When do the charges 1 and −4 bind the state (1,0,2)?

An electron in ℝ³ has H = −½Δ − 1/r_A + 4/r_B in atomic units, with A and B fixed R apart. In ξ = (r_A+r_B)/R and η = (r_B−r_A)/R, that state has axial angular momentum m = 2, one node in ξ and no node in η. We enclose the critical distance R* beyond which its energy E is negative.

Bounds are rounded outwards (lower ones down, upper ones up). Gaps and percentages come from the printed bounds, and the last table's shares are rounded down.

Far apart it is A's n = 4 parabolic state with n₁ = 1 and n₂ = 0, and E ≈ −1/32 + 4/R − 24/R², whose first two terms cancel at R = 128. By scaling, a level once bound stays so as R grows. At zero energy, 2r_Ar_B·H splits into X = −∂(ξ²−1)∂ + 4/(ξ²−1) + 3Rξ and Y = −∂(1−η²)∂ + 4/(1−η²) − 5Rη. The state is bound exactly when X's second eigenvalue α and Y's lowest β have α + β < 0.
Put κ² = 6R and x = κ(ξ−1). Expand in Laguerre functions, f = x e^(−x/2) Σ cₖLₖ⁽²⁾(x), whose squared norms go as the binomials C(k+2,2). X is the diagonal κ(2k+3) + κ²/2 + ¼, plus D†D with D = x d/dx + ½, minus 2κ/(x+2κ). D†D is a sum of squares, Σ ¼C(k+2,2)[k·cₖ₋₁ − (k+3)cₖ₊₁]². The last term is −1 plus more squares, since f²x/(x+2κ) is the minimum of (f−d)² + xd²/(2κ) over a second series d with coefficients dₖ. On series Σ (2l+1)uₗPₗ⁽²⁾(η) of associated Legendre functions, Y has the form Σ C(l+2,4)[(2l+1)(l²+l−5R)uₗ² + 5R(l+3)(uₗ−uₗ₊₁)²]. Dropping squares lowers every eigenvalue, setting coefficients to zero raises it, and the negative pivots of Gaussian elimination count a form's negative eigenvalues. Forms are shown rounded, but their pivots come from the exact ones.

Take κ = 26, so R = 338/3, and drop the squares that reach k ≥ 3 or l ≥ 13. X − 467 leaves a tail ≥ 104 and
−51.75c₀² + 0.75c₁² + 313.5c₂² + 0.25(3c₁)² + 0.75(c₀ − 4c₂)² + (c₀ − d₀)² + 3(c₁ − d₁)² + 6(c₂ − d₂)² + 0.05769(d₀ − d₁)² + 0.2308(d₁ − d₂)²,
with the pivots 1.06 (d₀), −50.9 (c₀), 3.29 (d₁), 3.26 (c₁), 6.20 (d₂), 326 (c₂), so α ≥ 467. Y + 467 leaves a tail ≥ 85.6 and this matrix:
l | diagonal | to l+1 | pivot
2 | 2365 | −2817 | 2365
3 | 16765 | −16900 | 13410
4 | 65745 | −59150 | 44447
5 | 191345 | −157733 | 112629
6 | 463190 | −354900 | 242289
7 | 988470 | −709800 | 468620
8 | 1924230 | −1301300 | 849125
9 | 3492390 | −2230800 | 1.50×10⁶
10 | 5997915 | −3625050 | 2.68×10⁶
11 | 9850555 | −5.639×10⁶ | 4.94×10⁶
12 | 7132125 | – | 695400
With no negative pivot, β ≥ −467, so R* ≥ 338/3.

Take κ = 27.5, so R = 3025/24, and zero the coefficients with k ≥ 3 or l ≥ 13. X − 520 leaves the form
−60.13c₀² − 15.38c₁² + 299.3c₂² + 0.25(3c₁)² + 0.75(c₀ − 4c₂)² + 1.5(2c₁)² + 2.5(3c₂)² + (c₀ − d₀)² + 3(c₁ − d₁)² + 6(c₂ − d₂)² + 0.05455(d₀ − d₁)² + 0.2182(d₁ − d₂)² + 0.5455d₂²,
with the pivots 1.05 (d₀), −59.3 (c₀), 3.27 (d₁), −6.88 (c₁), 6.75 (d₂), 335 (c₂), so α < 520. Y + 520 leaves this matrix:
l | diagonal | to l+1 | pivot
2 | 2630 | −3151 | 2630
3 | 18620 | −18906 | 14845
4 | 72900 | −66172 | 48821
5 | 211750 | −176458 | 122061
6 | 511420 | −397031 | 256321
7 | 1088640 | −794063 | 473654
8 | 2113440 | −1.456×10⁶ | 782226
9 | 3824700 | −2495625 | 1.12×10⁶
10 | 6548850 | −4.055×10⁶ | 964980
11 | 10722140 | −6.308×10⁶ | −6.32×10⁶
12 | 16916900 | – | 2.32×10⁷
With one negative pivot, β < −520, so R* < 3025/24.

With R tuned, longer cuts close in on R*:
Laguerre terms | Legendre terms | R* ≥ | R* < | gap/R* | time
3 | 2 | 48.1 | none | – | 7 ms
3 | 5 | 68 | 266 | 165% | 8 ms
3 | 8 | 94 | 132 | 32% | 8 ms
3 | 11 | 115.0 | 121.0 | 5.0% | 9 ms
4 | 14 | 120.069 | 120.154 | 0.071% | 10 ms
4 | 17 | 120.1332 | 120.1375 | 0.0036% | 10 ms
6 | 17 | 120.13680 | 120.13734 | 0.00045% | 20 ms
6 | 20 | 120.137213 | 120.137223 | 8.3×10⁻⁶% | 20 ms
The estimate 128 was 6.5% too large.

Past 120, separation at E < 0 encloses the energy:
R | E | share of −1/32, at least | large-R series
130 | [−0.00495, −0.00219] | 7.0% | −0.00190
160 | [−0.00734, −0.00733] | 23% | −0.00719
190 | [−0.0110, −0.0109] | 34% | −0.0109
240 | [−0.0151, −0.0150] | 48% | −0.0150
360 | [−0.0204, −0.0203] | 64% | −0.0203
600 | [−0.0247, −0.0246] | 78% | −0.0247